Pair binding on a complete bipartite graph of 3 and 4 sites in the repulsive Hubbard model, over a range of U

The seven sites have one orbital each, and the 12 bonds are 3–4, 1–4, 1–5, 1–6, 1–7, 2–4, 2–5, 2–6, 2–7, 3–5, 3–6 and 3–7. The Hamiltonian is H = −t Σ hᵢⱼ + U Σ nᵢ↑nᵢ↓, where hᵢⱼ = Σσ (c†ᵢσ cⱼσ + h.c.) hops along a bond. Here t = 1, so energies are in units of t.

E(N) is the lowest energy of this finite model with N electrons, and Δ = E(6) + E(4) − 2E(5) is negative when a pair binds. What is its sign throughout 0.5 ≤ U ≤ 1.5?

Lower bounds are rounded down, intervals where Δ's sign is proved are rounded inwards, and those that contain a change of sign outwards. Percentages come from the printed intervals.

The one-electron levels are ±3.464 and 0 (five times), so five free electrons leave an open shell, with three in the five orbitals at 0. Values on a grid prove nothing in between, but each E is a minimum of functions linear in U, and so is concave. It therefore lies above the chord through any two lower bounds, between their points, and below the straight line ⟨H(U)⟩ of any one trial state, whose slope is that state's number of doubly occupied sites. The lower bounds below come from verified Cholesky factorizations (the numbers of multiplets are 441 for N = 4, 735 for N = 5 and 1225 for N = 6; 1 s in all), and the lines from the lowest state at each point, rounded upwards.

U | E(4) ≥ | line above E(4) | E(5) ≥ | line above E(5) | E(6) ≥ | line above E(6)
0.5 | −6.7463 | −6.9134 + 0.3346U | −6.6765 | −6.9195 + 0.4863U | −6.5994 | −6.9137 + 0.6289U
0.8 | −6.6506 | −6.8938 + 0.3042U | −6.5337 | −6.9061 + 0.4657U | −6.4157 | −6.8925 + 0.5962U
1 | −6.5916 | −6.8775 + 0.2861U | −6.4419 | −6.8938 + 0.452U | −6.2986 | −6.8738 + 0.5754U
1.2 | −6.5361 | −6.8592 + 0.2694U | −6.3599 | −6.8345 + 0.3956U | −6.1855 | −6.8517 + 0.5553U
1.3 | −6.5095 | −6.8495 + 0.2616U | −6.3209 | −6.8205 + 0.3844U | −6.1305 | −6.8395 + 0.5455U
1.5 | −6.4587 | −6.829 + 0.247U | −6.2462 | −6.7906 + 0.363U | −6.0233 | −6.8127 + 0.5264U

The lines above E(5) from U = 0.5 and 0.8 meet at U ≈ 0.6505, at a height of −6.6032. The rival chord, under the mean of E(4) and E(6), is at −6.6028 there and clears both ends too, so Δ > 0 on that whole interval. Between U = 1 and 0.8, the chord under E(5) minus the line −6.87565 + 0.43075U above the mean of E(4) and E(6) goes from 0.0030 to −0.00265, which gives Δ < 0 from 1 down to 0.894. The points were chosen one at a time, each near the middle of a long stretch that was still open. Using every interval's chords and the lines from its two ends, they decide this much:

point added | proved | share of the range left open
0.5 and 1.5 | Δ > 0 on (0.5, 0.56) and (1.43, 1.5) | 87%
1 | Δ > 0 on (0.5, 0.61) and (1.39, 1.5); Δ < 0 on (0.93, 1.07) | 64%
1.2 | Δ > 0 on (0.5, 0.61) and (1.36, 1.5); Δ < 0 on (0.93, 1.22) | 46%
0.8 | Δ > 0 on (0.5, 0.81) and (1.36, 1.5); Δ < 0 on (0.89, 1.22) | 22%
1.3 | Δ > 0 on (0.5, 0.815) and (1.267, 1.5); Δ < 0 on (0.881, 1.232) | 10%

Δ changes sign somewhere in 0.815 ≤ U ≤ 0.881. Δ changes sign somewhere in 1.232 ≤ U ≤ 1.267. Repulsion alone thus binds a pair here: at U = 1, two copies of the cluster gain at least 0.0060 (in units of t) by holding 4 and 6 electrons instead of 5 each.